Do 5dσ and 5gσ cross in LiH³⁺?

An electron in ℝ³ has H = −½Δ − 3/r_A − 1/r_B in atomic units, with A and B fixed R apart. In ξ = (r_A+r_B)/R and η = (r_B−r_A)/R, the level 5dσ has axial angular momentum m = 0, 2 nodes in ξ and 2 nodes in η, and 5gσ has m = 0, no node in ξ and 4 nodes in η (the names are those of the united atom). Are their energies E(R) ever equal?

Bounds are rounded outwards (lower ones down, upper ones up). The column "apart by at least" and the percentage come from the printed bounds.

5dσ starts from charge 4's 5d as −8/25 − 0.007314R². 3sσ, 4pσ and 5dσ never cross, so at large R they end at −1/2 (n = 3 on A), −9/32 (n = 4 on A) and −9/50 (n = 5 on A), 5dσ with parabolic numbers n₁ = 2, n₂ = 2. There it is about −9/50 − 1/R.
5gσ starts from charge 4's 5g as −8/25 − 0.001108R². 1sσ, 2pσ, 3dσ, 4fσ and 5gσ never cross, so at large R they end at −9/2 (n = 1 on A), −9/8 (n = 2 on A), −1/2 (n = 1 on B), −1/2 (n = 3 on A) and −9/32 (n = 4 on A), 5gσ with parabolic numbers n₁ = 0, n₂ = 3. There it is about −9/32 − 1/R − 6/R².
These series put 5dσ lower at small R and 5gσ lower at large R.

With E = −2p²/R², 2r_Ar_B(H−E) is the sum of X = −∂(ξ²−1)∂ + p²(ξ²−1) − 4Rξ on ξ > 1 and Y = −∂(1−η²)∂ + p²(1−η²) − 2Rη on |η| < 1. 5dσ pairs X's third eigenvalue α with Y's third β, and 5gσ the lowest with the fifth. As α + β grows with p and vanishes at the level, a level is above a trial energy exactly when its α + β > 0 there. On Laguerre and Legendre series, X and Y are diagonal plus a sum of squares. Dropping the squares beyond a cut gives exact floors under α and β, and zeroing the coefficients beyond it gives ceilings.
At R = 3 and p = 1.25, 5dσ has α ≤ −7.9 and β ≤ 7.7, so α + β ≤ −0.2; 5gσ has α ≥ −20.1 and β ≥ 21.0, so α + β ≥ 0.9. So 5dσ < −2(1.25/3)² < 5gσ.
At R = 5 and p = 2.1, 5dσ has α ≥ −9 and β ≥ 10, so α + β ≥ 1; 5gσ has α ≤ −23.1 and β ≤ 22.9, so α + β ≤ −0.2. So 5gσ < −2(2.1/5)² < 5dσ.
Hence they cross between 3 and 5. At 5, cuts at N Laguerre and L Legendre terms give:
N | L | 5gσ | 5dσ | apart by at least | time
4 | 6 | [−0.400, −0.351] | [−0.328, −0.323] | 0.023 | 8 ms
4 | 8 | [−0.3609, −0.3599] | [−0.3262, −0.3234] | 0.0337 | 8 ms
5 | 8 | [−0.3608, −0.3599] | [−0.3254, −0.3252] | 0.0345 | 8 ms

Bisecting [3, 5], with cuts that enclose each level to 1/30 of their difference before rounding:
R | 5dσ | 5gσ | lower | N, L (each the larger of the two levels')
4 | [−0.34140, −0.34139] | [−0.34199, −0.34197] | 5gσ | 5, 9
3.5 | [−0.350, −0.348] | [−0.337, −0.335] | 5dσ | 5, 8
3.8 | [−0.3446, −0.3444] | [−0.3395, −0.3393] | 5dσ | 5, 8
3.9 | [−0.3430, −0.3429] | [−0.3407, −0.3406] | 5dσ | 5, 9
3.95 | [−0.34218, −0.34217] | [−0.34130, −0.34129] | 5dσ | 5, 9
3.98 | [−0.3417080, −0.3417078] | [−0.3417020, −0.3417018] | 5dσ | 6, 10
3.99 | [−0.34156, −0.34154] | [−0.34185, −0.34183] | 5gσ | 5, 9
A crossing lies in [3.98, 3.99], a range of 0.25%. The product RE falls as R grows, by the virial theorem, so the energy there is between 3.99×(−0.34156)/3.98 ≥ −0.3425 and 3.98×(−0.3417)/3.99 ≤ −0.3408, using long cuts for 5dσ's floor at 3.99 and its ceiling at 3.98.

There, uncertified, 5dσ has kinetic energy 0.279, ⟨ξ⟩ = 2.31 and ⟨η⟩ = −0.34 in its eigenfunctions of X and Y, and 5gσ has 0.396, 2.58 and −0.10, so the slopes differ by 0.117/3.98 ≈ 0.029. Both have m = 0, yet the non-crossing rule fails, because α is a further conserved quantity: about −8.77 for 5dσ and −21.7 for 5gσ.

Since RE falls, on a stretch [x, y] the difference 5dσ − 5gσ is at least (y × 5dσ's floor at y − x × 5gσ's ceiling at x)/y:
on [7, 10], (7×0.41 − 10×0.27)/10 ≥ 0.0170;
on [6, 7], (6×0.38 − 7×0.3)/7 ≥ 0.0257;
on [5.36, 6], (5.36×0.368 − 6×0.31)/6 ≥ 0.0187;
on [5, 5.36], (5×0.36 − 5.36×0.32)/5.36 ≥ 0.0158.
That excludes a crossing from 5 to 10.